Lower bounds from smaller clusters, for charges (−2, −1, −1, +5, −1) of masses (3, 2, 2, 1.5, 1)

Five point charges move in continuous three-dimensional space, with H = Σ pᵢ²/2mᵢ + Σᵢ<ⱼ qᵢqⱼ/rᵢⱼ and ħ = 1. Particles 1 to 5 have charges −2, −1, −1, +5, −1 and masses 3, 2, 2, 1.5, 1. E is the bottom of the spectrum, at zero total momentum, with identical particles symmetric in space. Labels such as 14 name groups of particles. Bound E by splitting H.

Bounds are rounded outwards (lower ones down, upper ones up). Gaps, and percentages of them, come from the printed numbers.

If H is split into pieces, E is at least the sum of their ground energies. An attraction −g/r with kinetic energy νk²/2, where the momentum k is conjugate to the separation, has the ground energy −g²/(2ν). An isolated pair has ν = 1/mᵢ + 1/mⱼ:
attracting pairs | g | ν | energy alone
14 | 10 | 1 | −50
24, 34 | 5 | 7/6 | −75/7
45 | 5 | 5/3 | −7.5

Drop the repulsions (12, 13, 15, 23, 25, 35) and divide each particle's kinetic energy equally among its attractions. Rounded down, the pairs get ν₁₄ = 0.5; ν₂₄ = ν₃₄ = 2/3; ν₄₅ = 7/6, so E ≥ −½[100/0.5 + 2 × 25/(2/3) + 25/(7/6)] ≥ −148.22. Better, particle 4 gives all to 14. Then ν₁₄ = ν₄₅ = 1; ν₂₄ = ν₃₄ = 0.5, and E ≥ −½[100/1 + 2 × 25/0.5 + 25/1] = −112.50.

At zero total momentum p₁ can be eliminated, and any combination Σcₙpₙ with cⱼ − cᵢ = 1 (and c₁ = 0) is conjugate to the separation of i and j. A semidefinite program picks
k₁₄ = 0.486p₂ + 0.486p₃ + p₄ + 0.468p₅, ν₁₄ = 0.948
k₂₄ = −0.841p₂ − 0.075p₃ + 0.159p₄ − 0.092p₅, ν₂₄ = 0.851
k₃₄ = −0.075p₂ − 0.841p₃ + 0.159p₄ − 0.092p₅, ν₃₄ = 0.851
k₄₅ = 0.038p₂ + 0.038p₃ − 0.072p₄ + 0.928p₅, ν₄₅ = 1.288
To three decimals, Σνk² is 0.832p₂² + 0.832p₃² + 0.998p₄² + 1.331p₅² + 0.666p₂·p₃ + 0.667p₂·p₄ + 0.666p₂·p₅ + 0.667p₃·p₄ + 0.666p₃·p₅ + 0.665p₄·p₅, and twice the kinetic energy is 0.833p₂² + 0.833p₃² + p₄² + 1.333p₅² + 0.667p₂·p₃ + 0.667p₂·p₄ + 0.667p₂·p₅ + 0.667p₃·p₄ + 0.667p₃·p₅ + 0.667p₄·p₅. Unrounded, the latter minus the former is positive semidefinite. So E ≥ −½[100/0.948 + 2 × 25/0.851 + 25/1.288] ≥ −91.83.

A triple can also keep part of a repulsion. Each takes a positive part of the kinetic form, which fixes its three ν (rounded here, with their shares of the isolated values; the rest of each is spent in triples that lack that pair). Its energy is at least inf (hφ)/φ for its Hamiltonian h and any φ > 0 (Barta). Here log φ is a polynomial of 255 terms in compactified distances, and Bernstein expansions verify the infimum. With optimized shares:
124 (and likewise 134): potential −4.3/r₁₄ − 2.75/r₂₄ + 2/r₁₂, with ν₁₄ = 0.4282 (43%), ν₂₄ = 0.4893 (42%), ν₁₂ = 0.2331 (28%). Its pair 14 alone would have −21.59, and the triple is above −23.029.
145: potential −1.4/r₁₄ − 2.45/r₄₅ + 2/r₁₅, with ν₁₄ = 0.1386 (14%), ν₄₅ = 0.4997 (30%), ν₁₅ = 0.3257 (24%). Its pair 14 alone would have −7.071, and the triple is above −7.473.
234: potential −1.4/r₂₄ − 1.4/r₃₄ + 1/r₂₃, with ν₂₄ = 0.3223 (28%), ν₃₄ = 0.3223 (28%), ν₂₃ = 0.2552 (26%). Its pair 24 alone would have −3.041, and the triple is above −3.890.
245 (and likewise 345): potential −0.85/r₂₄ − 1.275/r₄₅ + 1/r₂₅, with ν₂₄ = 0.2101 (18%), ν₄₅ = 0.4427 (27%), ν₂₅ = 0.3370 (22%). Its pair 45 alone would have −1.836, and the triple is above −1.955.
So E ≥ −2 × 23.029 − 7.473 − 3.890 − 2 × 1.955 ≥ −61.34.

From above, 300 correlated Gaussians give E ≤ −60.32, in ball arithmetic. Relative to that energy:
pieces | E ≥ | gap | seconds
pairs, equal shares | −148.22 | 146% | –
pairs, tuned shares | −112.50 | 87% | –
pairs, mixed momenta | −91.83 | 52% | 0.03
triples | −61.34 | 1.7% | 62
Thus −61.34 ≤ E ≤ −60.32, from the row for triples. Triples close 97% of the gap that pairs leave.

The rest is uncertified. The triples' own trial energies add up to −61.15, so up to about 19% of their gap comes from bounding them, and the rest from the splitting. With the repulsions dropped, the best triples would give about −90.5. In the Gaussian state the repulsion is 12.6 (12, 13), 2.68 (15), 2.13 (23) and 2.26 (25, 35), or 62% of the pairs' gap of 31.51. Each triple's mean in that state exceeds its bound. The last column is the loss, relative to |E|, of the best splitting without that triple and its copies.
triple | mean | excess, over all copies | loss without it
124 (×2) | −22.794 | 0.470 | 28%
145 | −7.322 | 0.151 | 7.7%
234 | −3.728 | 0.162 | 3.8%
245 (×2) | −1.845 | 0.220 | 5.0%

The relaxations' optimal ⟨1/r⟩, beside the Gaussian state's:
pairs | coupling | pairs' optimum | triples' optimum | Gaussians
12, 13 | +2 | dropped | 3.1 | 3.15
14 | −10 | 10.5 | 9.9 | 9.98
15 | +2 | dropped | 1.5 | 1.34
23 | +1 | dropped | 2.0 | 2.13
24, 34 | −5 | 5.88 | 3.5 | 3.37
25, 35 | +1 | dropped | 1.1 | 1.13
45 | −5 | 3.88 | 1.6 | 1.37